Temple and Schur bounds for Cu₄ as a square with coupled diagonals

All 4 sites are Cu²⁺ (s = 1/2). H = Σ J Sᵢ·Sⱼ over 6 bonds (model values, cm⁻¹):
J = 80 on 3–4
J = 60 on 1–2, 1–4, 2–3
J = −10 on 1–3, 2–4
Bound E(S), the lowest energy of total spin S, and find the ground state's spin.

Bounds are rounded outwards (lower ones down, upper ones up), and the terms of Schur's sum are rounded up. Errors and differences come from the printed numbers.

With S(…) summing spins, H is H₀ = −10 S₁·S₃ − 10 S₂·S₄ + 60 S(1,3)·S(2,4) plus V = 20 S₃·S₄. If S(1,3) and S(2,4) have spins a and b, H₀ has Kambe's levels ε = −35 a(a+1) − 35 b(b+1) + 30 S(S+1) + 15. Also 20 S₃·S₄ ≥ −20×(1/2)×(1/2 + 1) = −15.

By Weyl, a sector's nth level is at least its nth ε − 15; ρ is this bound for n = 2. Its first Kambe state has ⟨H⟩ = η ≥ E, where each bond of V adds J × projection factors × the dot product of the groups it joins. V's squared elements w to other states follow from 6j symbols, and only nonzero ones are listed. Temple gives E ≥ η − Σw/(ρ − η) if η < ρ. The Schur complement gives E ≥ L if L < ρ and Σ w/(ε − 15 − L) ≤ η − L.

S = 1, 3 multiplets: (a, b) = (1, 1) at ε = −65, (0, 1) at 5, (1, 0) at 5.
  η = −65 + 20×(1/2)×(1/2)×(−1) = −70, and ρ = −10.
  To (0, 1) at 5: w = 20²×1/8 = 50
  To (1, 0) at 5: w = 20²×1/8 = 50
  Temple: E ≥ −70 − 100/60 ≥ −71.67.
  Schur: L = −71.63 works, as 50/61.63 + 50/61.63 ≤ 0.811294 + 0.811294 = 1.622588 ≤ 1.63.

S = 0, 2 multiplets: (a, b) = (1, 1) at ε = −125, (0, 0) at 15.
  η = −125 + 20×(1/2)×(1/2)×(−2) = −135, and ρ = 0.
  To (0, 0) at 15: w = 20²×3/16 = 75
  Temple: E ≥ −135 − 75/135 ≥ −135.56.
  Schur: L = −135.56 works, as 75/135.56 ≤ 0.554 ≤ 0.56.

Diagonalization certifies −71.40055 ≤ E(1) ≤ −71.40054. Errors from that upper end, relative to η − E ≈ −70 + 71.40054 = 1.40054, with Schur and Ritz keeping the lowest Kambe states exactly:
  Weyl: ≥ −80 (614%)
  Temple: ≥ −71.67 (19%)
  1 state: ≥ −71.63 (16%), ≤ −70 (100%)
With the true second level, about 1.40055, in place of ρ, Temple's formula would give −70 − 100/71.40055 ≈ −71.40055, an error of <0.01%.

For other spins Weyl gives E(2) ≥ 40 from (1, 1). So S = 0 is lowest, by between −71.40055 + 135 = 63.59945 and −71.40054 + 135.56 = 64.15946 cm⁻¹.